H₈⁷⁺ as a regular octagon: a lower bound from the local energy, built term by term

An electron moves around these fixed nuclei, with positions (x, y, z) in bohr:
  1: charge 1 at (2.35, 0, 0)
  2: charge 1 at (1.66, 1.66, 0)
  3: charge 1 at (0, 2.35, 0)
  4: charge 1 at (−1.66, 1.66, 0)
  5: charge 1 at (−2.35, 0, 0)
  6: charge 1 at (−1.66, −1.66, 0)
  7: charge 1 at (0, −2.35, 0)
  8: charge 1 at (1.66, −1.66, 0)
E is the ground-state energy. In atomic units, without the constant repulsion between the nuclei, H = −∇²/2 + V, where V is the sum over the nuclei of −(charge)/(distance from the nucleus). Write Δ for ∇².
A variational calculation with many Gaussians gives E ≈ −3.2237 (computed). The task is to prove a lower bound without a basis set.

Terms that are alike share a coefficient, and are written as sums:
  Σ is over all the nuclei
  Σ_K is over the pairs (1, 2), (1, 8), (2, 3), (3, 4), (4, 5), (5, 6), (6, 7) and (7, 8), 1.8 apart
  Σ_L is over the pairs (1, 5), (2, 6), (3, 7) and (4, 8), 4.7 apart
Inside a sum, a is the electron's distance from the first nucleus and b from the second. So |∇a| = 1 and Δa = 2/a, and c = ∇a·∇b is the cosine of the angle between the directions to the two nuclei. Also r² = x² + y² + z².

The local energy of φ = exp(−S) is
  W = Hφ/φ = V + ΔS/2 − |∇S|²/2.
For any state ψ, integration by parts gives ⟨ψ|H − W|ψ⟩ = ∫|∇ψ − ψ∇φ/φ|²/2 ≥ 0, so E ≥ inf W (Barta's inequality). Here S must be finite inside the region. It may have cusps, but no kink across a surface, which would add a delta function to W. W is concave in the coefficients of S, so optimizing them is a convex problem with one constraint for each configuration, and only a few constraints are active. Adding a multiple of f to S changes W at the rate Δf/2 − ∇S·∇f. It can raise the best bound by at most its coefficient times the sum of these rates, weighted by the active constraints' Lagrange multipliers. Limits are for ε → 0⁺. Where W diverges, the constraint is that its leading coefficient is not negative, and the rates are those of that coefficient. The rates use the printed coefficients. Multipliers and optimized values are only computed. The multipliers add up to 1, apart from those where W diverges, and negligible ones are left out. “Proved” means that W ≥ the bound was verified for all configurations by interval arithmetic on boxes, with 1/r as a coordinate far away, and with each pole bounded through its coefficient. Proved bounds are rounded down, and the gaps and their percentages come from the bounds and E as printed.

Start with S = α Σ(a), a product of orbitals on all the nuclei. W's poles at the nuclei must not be negative, so α ≥ 1. But far away all the ∇a are parallel, so |∇S|² tends to at least 64, and the best bound is only −32. S needs each cusp only near its own nucleus.

Each new term comes from a scan of simple ones, with additive constants sized from the variational calculation. Every candidate in turn is added, with all the coefficients roughly optimized, and one is picked by how close its bound comes to the computed E, with a penalty for a long formula. The other candidates shown are sampled afterwards, favouring those that gain, but leaving out any that beat it or nearly tie. Pairs of the candidates shown are tried too, though some may be skipped. A pair is kept only if it looks clearly better than those tried that include the term picked and have no tiny coefficient. The search also tries dropping a term that it added earlier. These tries are reported only when they are adopted.

Round 1. About 80 candidates are tried for a term βf, including these:
  f = √(5 + r²), Δf = 3/√(5 + r²) − r²/((5 + r²)√(5 + r²)).
  f = Σ_L((a − b)²), Δf = Σ_L(12 − 4a/b − 4b/a − 4c).
  f = Σ_L(1/(a² + b²)), Δf = Σ_L(−12/(a² + b²)² + 8a²/(a² + b²)³ + 8b²/(a² + b²)³ + 16abc/(a² + b²)³).
  f = ln(5 + r²), Δf = 6/(5 + r²) − 4r²/(5 + r²)².
  f = Σ_K(ab/(a + b)), Δf = Σ_K(2a/(b(a + b)) + 2b/(a(a + b)) + 2c/(a + b) − 2a(2 + c)/(a + b)² − 2b(2 + c)/(a + b)² + 4ab(1 + c)/(a + b)³).
  f = ln(Σ(exp(−2a))), for which, with m for the sum, ∇m = Σ((−2 exp(−2a))∇a), Δm = Σ((4 − 4/a) exp(−2a)) and Δf = Δm/m − |∇m|²/m².
  f = ln(Σ(exp(−0.5a))), for which, with m for the sum, ∇m = Σ((−0.5 exp(−0.5a))∇a), Δm = Σ((0.25 − 1/a) exp(−0.5a)) and Δf = Δm/m − |∇m|²/m².
With all the coefficients optimized again:
  f | best β | bound
  √(5 + r²) | −5.8 | −3.91
  Σ_L((a − b)²) | −0.077 | −3.72
  Σ_L(1/(a² + b²)) | no gain (meaning under about 1% of what is left to gain)
  ln(5 + r²) | no gain
  Σ_K(ab/(a + b)) | 1.0 | −3.71
  ln(Σ(exp(−2a))) | −0.47 | −3.65
  ln(Σ(exp(−0.5a))) | −5.7 | −3.30
Keep ln(Σ(exp(−0.5a))), so that S = α Σ(a) + β ln(Σ(exp(−0.5a))).
With β = −5.73 and α = −0.11, E ≥ −3.308 is proved, which leaves a gap of 0.084 to the computed E.
At the optimum, the active constraints are:
  (1) (1.62, 1.62, 0.56), 0.56 from nucleus 2: multiplier 0.76
  (2) (1.12, 1.12, 0.72), 1.0 from nucleus 2: multiplier 0.24

Round 2. About 70 candidates are tried for a term γf, including these:
  f = Σ_K((a − b)²/(a + b)²), Δf = Σ_K(4(a − b)/(a(a + b)²) − 4(a − b)/(b(a + b)²) + 4(1 − c)/(a + b)² − 4(a − b)²/(a(a + b)³) − 4(a − b)²/(b(a + b)³) + 12(1 + c)(a − b)²/(a + b)⁴).
  f = ln(Σ(1/(1 + a²))), for which, with m for the sum, ∇m = Σ((−2a/(1 + a²)²)∇a), Δm = Σ(8a²/(1 + a²)³ − 6/(1 + a²)²) and Δf = Δm/m − |∇m|²/m².
  f = Σ_K(ln(a + b)), Δf = Σ_K(2/(a(a + b)) + 2/(b(a + b)) − 2(1 + c)/(a + b)²).
  f = Σ_L(1/(a + b)), Δf = Σ_L(−2/(a(a + b)²) − 2/(b(a + b)²) + 4(1 + c)/(a + b)³).
With all the coefficients optimized again:
  f | rates at (1), (2) | weighted sum | best γ | bound
  Σ_K((a − b)²/(a + b)²) | 0.37, 0.48 | 0.40 | 0.0067 | −3.302
  ln(Σ(1/(1 + a²))) | −0.26, 0.14 | −0.16 | −0.022 | −3.302
  Σ_K(ln(a + b)) | −0.42, 0.079 | −0.30 | −0.10 | −3.276
  Σ_L(1/(a + b)) | 0.049, −0.026 | 0.031 | 0.23 | −3.300
Keep Σ_K(ln(a + b)), so that S = α Σ(a) + β ln(Σ(exp(−0.5a))) + γ Σ_K(ln(a + b)).
With γ = −0.1, β = −6.07 and α = −0.089, E ≥ −3.277 is proved, which leaves a gap of 0.053.
At the optimum, the active constraints are:
  (1) (1.5, 1.5, 1.1), 1.1 from nucleus 2: multiplier 0.63
  (2) (1.53, 1.53, 0.17), 0.25 from nucleus 2: multiplier 0.21
  (3) (0.8, 0.8, 0), 1.2 from nucleus 2: multiplier 0.16

Round 3. About 70 candidates are tried for a term δf, including these:
  f = ln(Σ(exp(−1.2a))), for which, with m for the sum, ∇m = Σ((−1.2 exp(−1.2a))∇a), Δm = Σ((1.44 − 2.4/a) exp(−1.2a)) and Δf = Δm/m − |∇m|²/m².
  f = Σ_K(ln(a² + b²)), Δf = Σ_K(12/(a² + b²) − 4a²/(a² + b²)² − 4b²/(a² + b²)² − 8abc/(a² + b²)²).
  f = Σ_L(ln(5 + ab)), Δf = Σ_L(2a/(b(5 + ab)) + 2b/(a(5 + ab)) + 2c/(5 + ab) − a²/(5 + ab)² − b²/(5 + ab)² − 2abc/(5 + ab)²).
  f = Σ_L(ln(2 + ab)), Δf = Σ_L(2a/(b(2 + ab)) + 2b/(a(2 + ab)) + 2c/(2 + ab) − a²/(2 + ab)² − b²/(2 + ab)² − 2abc/(2 + ab)²).
With all the coefficients optimized again:
  f | rates at (1), (2), (3) | weighted sum | best δ | bound
  ln(Σ(exp(−1.2a))) | 0.68, −2.6, −0.00071 | −0.12 | −0.18 | −3.266
  Σ_K(ln(a² + b²)) | −2.7, 3.4, 2.7 | −0.56 | −0.012 | −3.272
  Σ_L(ln(5 + ab)) | −0.92, 2.6, 0.58 | 0.059 | 0.026 | −3.275
  Σ_L(ln(2 + ab)) | −1.33, 4.27, 0.763 | 0.18 | 0.012 | −3.275
Keep ln(Σ(exp(−1.2a))), so that S = α Σ(a) + β ln(Σ(exp(−0.5a))) + γ Σ_K(ln(a + b)) + δ ln(Σ(exp(−1.2a))).
With δ = −0.2, γ = −0.13, β = −5.05 and α = −0.0448, E ≥ −3.267 is proved, which leaves a gap of 0.043.
At the optimum, the active constraints are:
  (1) (0.6, 0.6, 0), 1.5 from nucleus 2: multiplier 0.64
  (2) (3.3, 0, 1), 1.4 from nucleus 1: multiplier 0.2
  (3) (1.84, 1.84, 0), 0.25 from nucleus 2: multiplier 0.16
  (4) (1.66 + ε, 1.66, 0), on nucleus 2: εW → α − 0.199β + 1.11γ − 0.935δ − 1 (to three digits), multiplier 0.065

Round 4. About 60 candidates are tried for a term ηf, including these:
  f = √(2 + r²), Δf = 3/√(2 + r²) − r²/((2 + r²)√(2 + r²)).
  f = Σ_L((a − b)²).
  f = x²y²/(0.5 + r²)², Δf = 2x²/(0.5 + r²)² + 2y²/(0.5 + r²)² − 44x²y²/(0.5 + r²)³ + 24r²x²y²/(0.5 + r²)⁴.
  f = Σ_L(1/(5 + ab)), Δf = Σ_L(−2a/(b(5 + ab)²) − 2b/(a(5 + ab)²) − 2c/(5 + ab)² + 2a²/(5 + ab)³ + 2b²/(5 + ab)³ + 4abc/(5 + ab)³).
  f = Σ_L(ab/(a + b)), Δf = Σ_L(2a/(b(a + b)) + 2b/(a(a + b)) + 2c/(a + b) − 2a(2 + c)/(a + b)² − 2b(2 + c)/(a + b)² + 4ab(1 + c)/(a + b)³).
With all the coefficients optimized again:
  f | rates at (1), (2), (3), (4) | weighted sum | best η | bound
  √(2 + r²) | 0.93, −1.3, −1.0, 0 | 0.18 | 0.25 | −3.246
  Σ_L((a − b)²) | 15.4, −4.33, −40.3, −9.39 | 1.9 | 0.0061 | −3.258
  x²y²/(0.5 + r²)² | −0.55, 0.071, −0.23, 0 | −0.37 | no gain
  Σ_L(1/(5 + ab)) | −0.041, 0.15, −0.12, −0.19 | −0.028 | −0.39 | −3.262
  Σ_L(ab/(a + b)) | 0.22, −2.7, 0.86, 1.0 | −0.20 | −0.18 | −3.243
Keep Σ_L(ab/(a + b)), so that S = α Σ(a) + β ln(Σ(exp(−0.5a))) + γ Σ_K(ln(a + b)) + δ ln(Σ(exp(−1.2a))) + η Σ_L(ab/(a + b)).
With η = −0.18, δ = −0.4, γ = −0.1, β = −4.71 and α = −0.0153, E ≥ −3.2435 is proved, which leaves a gap of 0.020.
At the optimum, the active constraints are:
  (1) (1.5, 0.6, 0), 1.0 from nucleus 1: multiplier 0.56
  (2) (1.9, 1.9, 0.31), 0.46 from nucleus 2: multiplier 0.25
  (3) (1.6, 1.6, 1.5), 1.5 from nucleus 2: multiplier 0.19

Round 5. About 50 candidates are tried for a term ζf, including these:
  f = √(0.5 + r²), Δf = 3/√(0.5 + r²) − r²/((0.5 + r²)√(0.5 + r²)).
  f = ln(Σ(1/(0.5 + a)²)), for which, with m for the sum, ∇m = Σ((−2/(0.5 + a)³)∇a), Δm = Σ(6/(0.5 + a)⁴ − 4/(a(0.5 + a)³)) and Δf = Δm/m − |∇m|²/m².
  f = Σ_K(ln(a² + b²)).
  f = Σ_L(1/(a + b)).
With all the coefficients optimized again:
  f | rates at (1), (2), (3) | weighted sum | best ζ | bound
  √(0.5 + r²) | 0.68, −1.0, −0.86 | −0.033 | −0.033 | −3.2422
  ln(Σ(1/(0.5 + a)²)) | 0.013, 0.33, 0.77 | 0.24 | 0.0049 | −3.2422
  Σ_K(ln(a² + b²)) | 3.8, −3.5, −4.2 | 0.46 | 0.0078 | −3.2407
  Σ_L(1/(a + b)) | −0.130, 0.154, 0.154 | −0.0050 | −0.42 | −3.2413
Keep Σ_K(ln(a² + b²)), so that S = α Σ(a) + β ln(Σ(exp(−0.5a))) + γ Σ_K(ln(a + b)) + δ ln(Σ(exp(−1.2a))) + η Σ_L(ab/(a + b)) + ζ Σ_K(ln(a² + b²)).
With ζ = 0.008, η = −0.18, δ = −0.45, γ = −0.1, β = −4.451 and α = −0.013, E ≥ −3.2413 is proved, which leaves a gap of 0.018.
At the optimum, the active constraints are:
  (1) (0.6, 1.4, 0), 1.1 from nuclei 2 and 3: multiplier 0.49
  (2) (1.95, 1.95, 0), 0.41 from nucleus 2: multiplier 0.18
  (3) (1.2, 1.2, 1.5), 1.6 from nucleus 2: multiplier 0.17
  (4) (0, 0, 1.7), 2.9 from nuclei 1, 2, 3, 4, 5, 6, 7 and 8: multiplier 0.16
  (5) (1.66 + ε, 1.66, 0), on nucleus 2: εW → α − 0.199β + 1.11γ − 0.935δ + η − 1 (to three digits), multiplier 0.12

Round 6. About 30 candidates are tried for a term κf, including these:
  f = Σ_L(1/(5 + ab)).
  f = ln(Σ(1/(0.5 + a)²)).
  f = Σ_K(1/(a + b)), Δf = Σ_K(−2/(a(a + b)²) − 2/(b(a + b)²) + 4(1 + c)/(a + b)³).
  f = Σ(1/(2 + a²)), Δf = Σ(8a²/(2 + a²)³ − 6/(2 + a²)²).
  f = Σ_L((a − b)⁴), Δf = Σ_L(8(a − b)³/a − 8(a − b)³/b + 24(1 − c)(a − b)²).
  f = Σ(1/(0.5 + a²)), Δf = Σ(8a²/(0.5 + a²)³ − 6/(0.5 + a²)²).
  f = Σ_L(1/(a² + b²)).
The rates are left out, because not all their weighted sums are reliable.
With all the coefficients optimized again:
  f | best κ | bound
  Σ_L(1/(5 + ab)) | −0.24 | −3.2392
  ln(Σ(1/(0.5 + a)²)) | −0.016 | −3.2392
  Σ_K(1/(a + b)) | no gain
  Σ(1/(2 + a²)) | no gain
  Σ_L((a − b)⁴) | −0.000071 | −3.2386
  Σ(1/(0.5 + a²)) | no gain
  Σ_L(1/(a² + b²)) | 0.53 | −3.2378
Some of their pairs, including the one that looked best, as κf + νg:
  f | g | best κ, ν | bound
  ln(Σ(1/(0.5 + a)²)) | Σ_K(1/(a + b)) | −0.014, 0.031 | −3.2391
  Σ_L(1/(5 + ab)) | Σ_L(1/(a² + b²)) | −0.33, 0.48 | −3.2362
  Σ(1/(2 + a²)) | Σ_L((a − b)⁴) | 0.14, −0.00017 | −3.2334
  Σ_L((a − b)⁴) | Σ(1/(0.5 + a²)) | −0.00012, 0.0045 | −3.2369
Keep Σ(1/(2 + a²)) and Σ_L((a − b)⁴), so that S = α Σ(a) + β ln(Σ(exp(−0.5a))) + γ Σ_K(ln(a + b)) + δ ln(Σ(exp(−1.2a))) + η Σ_L(ab/(a + b)) + ζ Σ_K(ln(a² + b²)) + κ Σ(1/(2 + a²)) + ν Σ_L((a − b)⁴).
With ν = −0.00017, κ = 0.14, ζ = 0.0607, η = −0.064, δ = −0.77, γ = −0.168, β = −2.053 and α = 0.053, E ≥ −3.2337 is proved, which leaves a gap of 0.010.
The search went further, but those steps are left out, as each gained little or was not proved.

In all, S = 0.053 Σ(a) − 2.053 ln(Σ(exp(−0.5a))) − 0.168 Σ_K(ln(a + b)) − 0.77 ln(Σ(exp(−1.2a))) − 0.064 Σ_L(ab/(a + b)) + 0.0607 Σ_K(ln(a² + b²)) + 0.14 Σ(1/(2 + a²)) − 0.00017 Σ_L((a − b)⁴)
gives E ≥ −3.2337. The gap is 0.31% of the binding energy, −E.